Handy–Bessis bounds for the potential −5x⁶ − 8x⁴ on −1 < x < 1

A particle is held in −1 < x < 1 by hard walls, where ψ = 0. It has H = ½p² + V, with V = −5x⁶ − 8x⁴ and ħ = m = 1. Bound the lowest level, E₀.

Bounds, including derived ones, are rounded outwards (lower ones down, upper ones up). Widths and widening factors come from the printed numbers.

The lowest state has no node, so μₜ = ∫xᵗψ dx are the moments of a positive measure. For a test function h, (H − E)h = R with
  R = −0.5h″ + (−5x⁶ − 8x⁴ − E)h.
At E = E₀, ∫Rψ dx = −σh(−1) − σh(1), where σ = 0.5|ψ′| at x = 1. Taking h = xᵗ for even t gives
  −5μₜ₊₆ − 8μₜ₊₄ − Eμₜ − 0.5t(t − 1)μₜ₋₂ + 2σ = 0
With μ₀ = 1, in terms of E, μ₂, μ₄ and μ₆,
  σ = 0.5E + 4μ₄ + 2.5μ₆
  μ₈ = −0.2 + 0.2E − 0.2Eμ₂ + 1.6μ₄ − 0.6μ₆
  μ₁₀ = 0.32 − 0.12E − 1.2μ₂ + 0.32Eμ₂ − 0.96μ₄ − 0.2Eμ₄ + 1.96μ₆
  μ₁₂ = −0.512 + 0.392E + 1.92μ₂ − 0.512Eμ₂ + 0.136μ₄ + 0.32Eμ₄ − 2.136μ₆ − 0.2Eμ₆
  μ₁₄ = (512 − 242E − 25E² − 1920μ₂ + 512Eμ₂ + 25E²μ₂ + 864μ₄ − 520Eμ₄ − 739μ₆ + 275Eμ₆)/625

Their Hankel matrix must be positive, also when weighted by 1 − x². For instance,
  μ₄μ₈ − μ₆² = −0.2μ₄ + 0.2Eμ₄ − 0.2Eμ₂μ₄ + 1.6μ₄² − 0.6μ₄μ₆ − μ₆² ≥ 0
Where that fails, some h has R > 0 and is not negative at a wall, which the integral above forbids at E₀. At E = 0.4,
  h = −x⁴ − x² + 2.01
  h″ = −12x² − 2
  R = 5x¹⁰ + 13x⁸ − 2.05x⁶ − 15.68x⁴ + 6.4x² + 0.196
R is positive for −1 < x < 1, with minimum 0.022 at x ≈ ±0.777. As h > 0 too, the local energy E + R/h exceeds E, and E₀ > 0.4 (Barta).
At E = 0.67,
  h = x⁸ − 2.3x⁶ + 0.5x⁴ − 1.9x² + 2.71
  h″ = 56x⁶ − 69x⁴ + 6x² − 3.8
  R = −5x¹⁴ + 3.5x¹² + 15.9x¹⁰ + 4.83x⁸ − 24.809x⁶ + 12.485x⁴ − 1.727x² + 0.0843
R is positive for −1 < x < 1, with minimum 0.012 at x ≈ ±0.309. Also h > 0, so E₀ > 0.67.
At E = 1.4,
  h = −x⁴ + 5x² − 3.97
  h″ = −12x² + 10
  R = 5x¹⁰ − 17x⁸ − 20.15x⁶ + 33.16x⁴ − x² + 0.558
R is positive for −1 < x < 1, with minimum 0.55 at x ≈ ±0.124. Here h(1) = 0.03, and h changes sign just inside the walls. Kept only where h < 0, so that hR < 0, the test function is a trial state of energy below E, so E₀ < 1.4.
At E = 0.8,
  h = −x⁸ + 2x⁶ − 0.6x⁴ + 1.5x² − 1.897
  h″ = −56x⁶ + 60x⁴ − 7.2x² + 3
  R = 5x¹⁴ − 2x¹² − 13x¹⁰ − 1.9x⁸ + 23.885x⁶ − 14.344x⁴ + 2.4x² + 0.0176
R is positive for −1 < x < 1, with minimum 0.018 at x = 0. Here h(1) = 0.003, and h changes sign just inside the walls, so E₀ < 0.8.
The table has the best bounds found as more moments are used, each with an exactly checked h. Diagonalization guides the search for E. The interval's width is relative to the first excitation energy, E₁ − E₀ ≈ 2.87.

moments up to | largest parity block | E₀ | width | seconds
x⁶ | 2 | ≥ −13.1 | — | 0.04
x⁸ | 3 | ≥ −2.8 | — | 0.05
x¹⁰ | 3 | [0.49, 1.21] | 0.25 | 0.05
x¹² | 4 | [0.57, 1.07] | 0.17 | 0.06
x¹⁴ | 4 | [0.690, 0.79] | 0.035 | 0.05
x¹⁶ | 5 | [0.7252, 0.7292] | 0.0014 | 0.06
x²⁰ | 6 | [0.72721, 0.72788] | 2.3×10⁻⁴ | 0.07
x²⁴ | 7 | [0.7276016, 0.727611] | 3.3×10⁻⁶ | 0.1
x²⁸ | 8 | [0.72760530, 0.72760542] | 4.2×10⁻⁸ | 0.2

With moments up to x¹⁴: leaving out the matrix weighted by 1 − x² widens the interval to [0.57, 0.79], by a factor of 2.2.

E₀ is concave in the coefficient of x⁶ in V, with slope ⟨x⁶⟩. The same method gives E₀ ≥ 0.6695144 at −7 and E₀ ≥ 0.7826225 at −3. The chords to E₀ ≤ 0.72760542 at −5 put ⟨x⁶⟩ in [0.0275, 0.0291], and diagonalization gives 0.0283.

Let E* be the lowest level for odd states. With test functions x h,
  R = −0.5h″ − x⁻¹h′ + (−5x⁶ − 8x⁴ − E)h
  −5μₜ₊₆ − 8μₜ₊₄ − Eμₜ − 0.5t(t + 1)μₜ₋₂ + 2σ = 0
  σ = 0.5E + 4μ₄ + 2.5μ₆
  μ₈ = −0.6 + 0.2E − 0.2Eμ₂ + 1.6μ₄ − 0.6μ₆
  μ₁₀ = 0.96 − 0.12E − 2μ₂ + 0.32Eμ₂ − 0.96μ₄ − 0.2Eμ₄ + 1.96μ₆
At E = 3.58,
  h = x⁸ − 1.9x⁶ + 1.57x⁴ − 3.96x² + 3.291
  h′ = 8x⁷ − 11.4x⁵ + 6.28x³ − 7.92x
  h″ = 56x⁶ − 57x⁴ + 18.84x² − 7.92
  R = −5x¹⁴ + 1.5x¹² + 7.35x¹⁰ + 3.66x⁸ − 13.973x⁶ + 7.9514x⁴ − 1.5232x² + 0.09822
R is positive for −1 < x < 1, with minimum 0.0034 at x ≈ ±0.791. Also h > 0, so E* > 3.58.
At E = 3.62,
  h = −x⁸ + 1.88x⁶ − 1.55x⁴ + 3.94x² − 3.269
  h′ = −8x⁷ + 11.28x⁵ − 6.2x³ + 7.88x
  h″ = −56x⁶ + 56.4x⁴ − 18.6x² + 7.88
  R = 5x¹⁴ − 1.4x¹² − 7.29x¹⁰ − 3.68x⁸ + 14.0194x⁶ − 7.717x⁴ + 1.2372x² + 0.01378
R is positive for −1 < x < 1, with minimum 0.0047 at x ≈ ±0.639. Here h(1) = 0.001, and h changes sign just inside the walls, so E* < 3.62.
Moments up to x²⁸ put E* in [3.59773111, 3.59773115], and E* − E₀ in [2.87012569, 2.87012585].